Magnetization steps of spins 1 on a three-bladed propeller of triangles

All 7 sites have spin s = 1. H = Σ J Sᵢ·Sⱼ over 9 bonds:
J = 1 on 1–2, 1–3, 1–4, 1–5, 1–6, 1–7, 2–3, 4–5, 6–7
Bound the lowest energy E(S) of each total spin. With M the total Sᶻ, which M are provably the ground state's in H − hM?

Bounds on E(S) are rounded outwards (lower ones down, upper ones up). Gaps, steps and percentages come from the printed numbers.

The polarized state has E(7) = 9×1 = 9. A magnon Σ uᵢS⁻ᵢ lowers this by ε if εuᵢ = Σⱼ J sⱼ(uᵢ − uⱼ). Here Σⱼ J sⱼ is 6 on {1} and 2 on {2…7}, which leads to ε(ε − 1)²(ε − 3)³(ε − 7) = 0. The largest ε is 7. With each spin split into 2s spins 1/2, magnons are bosons whose hard cores and SᶻSᶻ repulsion (J > 0) only raise the energy, so E(7 − k) ≥ 9 − 7k, and ε is the saturation field. A mode with this ε has u = 6 on {1} and −1 on {2…7}.

For S = 5, split H − 6M into solvable pieces and their symmetry images, whose minima add up to a lower bound. S(A) sums the spins on the sites A, and a ⊗ b → c gives the sizes of two spins and of their sum. M′ is a piece's own M:
  S₂·S₃ − 2M′ is least at 1 ⊗ 1 → 1: −1 − 2×1 = −3; likewise S₄·S₅ and S₆·S₇
  0.125 S₁·S(2,3,4,6) − 0.5M′ is least at 1 ⊗ 4 → 3: 0.125×(−5) − 0.5×3 = −2.125 [12 images]
Bonds in several pieces get their full J: 8×0.125 = 1 on 1–2 (and bonds equivalent by symmetry). The pieces' fields total 12×0.5 = 6 on 1; 2 + 8×0.5 = 6 on 2…7. The sum is −3×3 − 12×2.125 = −34.5, so at M = S, E(S) ≥ −34.5 + 6S.

A moment bound minimizes ⟨H⟩ requiring only ⟨O†O⟩ ≥ 0 for spin polynomials O of a given degree (at degree 3, scalars and vectors on connected sites), and that S² acts as S(S+1) in the moments used. From degree 2 it also uses two facts about a sector's lowest state: ⟨[H, Sᵢ·Sⱼ×Sₖ]⟩ = 0, and ⟨[O, [H, O]]⟩ ≥ 0 for O = Σ c Sᵢ·Sⱼ. At S = 5 the sizes are 3 (<0.1 s), 20 (<0.1 s) and 42 (0.1 s) moments. Certified bounds on E(S), with the pieces retuned for each S:
S | multiplets | magnons ≥ | pieces ≥ | degree 1 ≥ | degree 2 ≥ | degree 3 ≥ | trial ≤
6 | 6 | 2.000 | 1.615 | −6.777 | 1.999 | 1.999 | 2.000
5 | 21 | −5.000 | −4.500 | −7.831 | −4.001 | −4.001 | −3.999
4 | 49 | −12.000 | −6.500 | −8.550 | −5.362 | −5.142 | −4.999
3 | 84 | −19.000 | −8.000 | −8.933 | −6.368 | −6.155 | −5.999
2 | 105 | −26.000 | −9.000 | −8.977 | −7.030 | −7.001 | −6.999
1 | 91 | −33.000 | −9.000 | −8.667 | −7.353 | −7.016 | −6.999
0 | 36 | −40.000 | −9.000 | −7.667 | −7.329 | −7.001 | −6.999

Relative to the spectrum's width, about 9 + 6.999 = 15.999, the worst gaps to the trial energies are 206% for magnons (at S = 0), 13% for pieces (at S = 0), 55% for degree 1 (at S = 6), 2.3% for degree 2 (at S = 3) and 0.98% for degree 3 (at S = 3).

M = S is lowest wherever its trial energy − hS is below the lower bound − hS′ of every other spin S′. That proves these steps below saturation:
  M = 2 between h = −6.999 + 7.016 = 0.017 and −6.155 + 6.999 = 0.844
  M = 5 between h = −3.999 + 5.142 = 1.143 and 2 + 3.999 = 5.999
  M = 6 between h = 2 + 4.001 = 6.001 and 9 − 2 = 7
The widest of these, at 5/7 of the full M, spans 69% of the saturation field. The table leaves M = 0, 1, 3 and 4 undecided.